Bounds on ground-state correlations in the spinless model with two repulsions on the triangular tube at n = 1/2

Spinless fermions move on an infinite one-dimensional lattice with sites A, B and C in each cell. Each cell's bonds, with the far end's cell offset in brackets, are of three types:
  α (legs): A–A(1), B–B(1), C–C(1), with t = 1, V = 3
  β (rungs): A–B, A–C, B–C, with t = 0.5, V = 1.5
  γ (farther pairs): A–B(1), A–C(1), B–A(1), B–C(1), C–A(1), C–B(1), with t = 0, V = 1.5
Each site has eight bonds.

  H = Σ_bonds [−t T_ij + V q_i q_j],

with T_ij = c†_i c_j + h.c. and q_i = n_i − ½. There are n = 1/2 fermions per site, or 3/2 per cell, and e is the ground-state energy per site. What can be proved about ⟨q(A0) q(B1)⟩ and ⟨T(A0,A1)⟩ and about other local means, in any ground state averaged over the translations and point symmetries of H? Sites are named by position, so B1 is site B of cell 1.

Bounds and proved ranges are rounded outwards (lower ends down, upper ends up), and a tiny safety margin can shift even round values. Percentages and ratios come from the printed numbers.

The state's expectation values (moments) have the given density, and obey four more kinds of constraint. Minimizing and maximizing a mean over all symmetric moments that do so is a semidefinite program, whose dual certifies the range.

Positivity: ⟨O†O⟩ ≥ 0 for every O on one bond, and for all linear combinations of the following. Operators are taken from windows: those of radius 0 to 3, counted in bonds, around the sites A0 B1 hold 2, 12, 18 and 24 sites. The largest supplies c_i. That of radius 1 supplies n_i; c†_i c_j; c_i c_j; q_i c_j; q_i c_l. Here a pair i, j is a bond; l is two bonds from i. Adjoints are included. Positivity is also imposed for all O on the sites A0 B0 C0 A1 B1 C1. These involve 422 moments and give e ≥ −1.3157.

Energy: a ground state lies below every trial state. Uncorrelated sites, filled at random, have energy 0. A Hartree–Fock state in a doubled cell (densities that differ by up to 0.90 on equivalent sites) gives e ≤ −1.2850. Matrix-product states of bond dimension 16 and 40 give e ≤ −1.2861 and −1.2862. So the moments' energy is held below −1.2862.

Stationarity: ⟨[H, O]⟩ = 0 for every number-conserving O. A search among O of low degree gave eleven independent equations with no new moments, raising the bound to −1.3149.

Stability: the state is a ground state of H − μN for some chemical potential μ, so ⟨O†[H − μN, O]⟩ ≥ 0. This is imposed for linear combinations of one-site operators from the window of radius 1. Since μ is unknown, they have to conserve N. For Hermitian O it is the sum rule ⟨[O, [H, O]]⟩ ≥ 0:
  O = q(A0) gives ⟨T(A0,B0)⟩ + 2⟨T(A0,A1)⟩ ≥ 0.

The table has the proved ranges as constraints are added, and then as some are weakened again.
constraints | ⟨q(A0) q(B1)⟩ | ⟨T(A0,A1)⟩ | seconds
single bonds and energy | −0.250 to 0.250 | −1.000 to 1.000 | <0.1
positivity and energy | −0.228 to −0.128 | 0.226 to 0.485 | 7
+ stationarity | −0.209 to −0.142 | 0.283 to 0.444 | 7
+ stability | −0.209 to −0.142 | 0.283 to 0.444 | 7
no energy ceiling | −0.237 to 0.250 | −0.001 to 0.645 | 4
no energy ceiling and no stability | −0.237 to 0.250 | −0.640 to 0.645 | 5
For ⟨q(A0) q(B1)⟩, stationarity narrows the range by 33%. With no ceiling it is 7.3 times as wide. For ⟨T(A0,A1)⟩, stationarity narrows the range by 38%. With no ceiling it is 4.0 times as wide, and there stability cuts 50% of the range.

With all constraints, the proved ranges are these, beside uncertified values.
mean | bonds apart | proved range | best trial state | mean field
⟨T(A0,A1)⟩ | 1 | 0.283 to 0.444 | 0.312 | 0.308
⟨T(A0,B0)⟩ | 1 | −0.025 to 0.060 | 0.00002 | 0.000
⟨T(A0,B1)⟩ | 1 | −0.036 to 0.031 | 0.000 | 0.000
⟨T(A0,A2)⟩ | 2 | −0.039 to 0.042 | 0.000 | 0.000
⟨T(A0,B2)⟩ | 2 | −0.056 to 0.031 | 0.000 | 0.000
⟨q(A0) q(B1)⟩ | 1 | −0.209 to −0.142 | −0.200 | −0.201
⟨q(A0) q(B0)⟩ | 1 | 0.139 to 0.209 | 0.200 | 0.201
⟨q(A0) q(A1)⟩ | 1 | −0.230 to −0.199 | −0.225 | −0.225
⟨q(A0) q(A2)⟩ | 2 | 0.149 to 0.211 | 0.200 | 0.201
⟨q(A0) q(B2)⟩ | 2 | 0.139 to 0.210 | 0.200 | 0.201

The ranges prove, for instance, ⟨q(A0) q(B0)⟩ > ⟨q(A0) q(B1)⟩ and ⟨q(A0) q(B0)⟩ > ⟨q(A0) q(A1)⟩. They exclude none of the mean-field values. The energy itself is known to 2.2% of the 1.2862 gained over the uncorrelated sites: −1.3149 ≤ e ≤ −1.2862.